Zero-point energy of AuF₂⁻ with the exact kinetic energy

In AuF₂⁻, let ρ₁ and ρ₂ be the vectors from the central Au to the two F atoms, in units of 1.992 Å, and θ the angle between them. Put uᵢ = 1/|ρᵢ|, zᵢ = 1 − uᵢ and d = cos θ + 1. With the commonest isotopes and the centre of mass removed, in cm⁻¹,

H = −0.2236(∇₁² + ∇₂²) − (0.1469∇₁ + 0.1469∇₂)² + V₁ + V₂ + 0.2236(u₁² + u₂²)(64600d − 15500d²) + W,
Vᵢ = 257000zᵢ² − 463000zᵢ³ + 50000000zᵢ⁶,
W = 11000z₁z₂.

The potential was fitted to B3LYP/def2-TZVPPD gradients near equilibrium, except for the sixth powers, which were added to keep each Vᵢ above most of its quadratic term. The bend had its last coefficient reduced in size, to leave it one minimum. The rounded numbers define H. Bound the lowest of its levels E₀ ≤ E₁ ≤ … with zero angular momentum and no exchange symmetry imposed. All claims are about this model, not about experiment.

Bounds, including any figure marked "at least", are rounded outwards (lower ones down, upper ones up), and the coefficients of inequalities in the safe direction. Gaps and percentages come from the printed bounds.

Three steps lead to a solvable operator below H. The term with the sum of gradients is the central Au atom's kinetic energy, which is nonnegative and is dropped. By Sturm's theorem Vᵢ ≥ 211000zᵢ². And completing squares, 11000z₁z₂ ≥ −5500(z₁² + z₂²).

At zero angular momentum ψ depends only on the lengths ρᵢ and on c = cos θ, and on ρ₁ρ₂ψ each −∇ᵢ² acts as −∂²/∂ρᵢ² + uᵢ²L², with L² = −∂_c(1 − c²)∂_c. What is left therefore separates, since both bonds see the same angular operator L² + 64600d − 15500d². Its lowest levels λ are at least 358.7 and 1075.14, as found in Legendre polynomials with the potential among high degrees replaced by its minimum.

Each bond is then a Kratzer problem k(−∂²/∂ρ² + λu²) + Dz², with levels D(1 − g/n²) for g = D/k and n = v + ½ + √(g + λ + ¼), v = 0, 1, …. For Au–F, k = 0.2236 and D = 211000 − 5500 = 205500, so g ≈ 919052 and the lowest has n − √g ≈ 0.687194 and an energy of at least 294.29. Adding the two bonds' energies at the same λ, for quanta (v₁, v₂, angular), gives E₀ ≥ 588.58 from (0, 0, 0), E₁ ≥ 907.98 from (0, 0, 1), E₂ ≥ 1015.71 from (0, 1, 0) and E₃ ≥ 1015.71 from (1, 0, 0) (200 ms).

That bound on E₀ is 85.6 under the best upper bound below, or 13% of E₀. In the best trial state below (uncertified), the central atom's kinetic energy accounts for 34.9 of it, the lowered stretching curves for 42.6 and the cross terms for 5.2; the other 2.9 is gained by relaxing the state.

Now take ρ₁^1025.7 exp(−1024ρ₁) ρ₂^1025.7 exp(−1024ρ₂) (1 − cos θ)^330 times a polynomial in ρ₁, ρ₂ and cos θ. All integrals are rational multiples of its norm (3.3 s). The Ritz energy ε is an upper bound, and with E₁ ≥ 907.98 and the variance σ², Temple's lower bound is ε − σ²/(907.98 − ε), provided that the denominator is positive.

degree | functions | ε | σ² | Temple's bound | gap/E₀
0 | 1 | 675.2 | 1051 | 670.6 | 0.68%
2 | 10 | 674.4 | 302.4 | 673.0 | 0.21%
4 | 35 | 674.158 | 2.698 | 674.145 | 0.0019%
6 | 84 | 674.156029 | 0.01837 | 674.155949 | 1.2×10⁻⁵%
8 | 165 | 674.156024 | 0.0001205 | 674.156022 | 3.0×10⁻⁷%

So 674.156022 ≤ E₀ ≤ 674.156024 for AuF₂⁻. The harmonic frequencies of this H are 518.03, 484.54, 175.57 and 175.57, and half their sum, 676.855, is too high by at least 2.6. The best state has ⟨zᵢ⟩ = 0.00259 and ⟨d⟩ = 0.0030, uncertified.

Gaps and ratios use the printed bounds unless stated. Intermediate decimals and uncertified values are each rounded from full precision, but the half sum and the gain from relaxing use the printed ones. The final lower bound is the row of degree 8.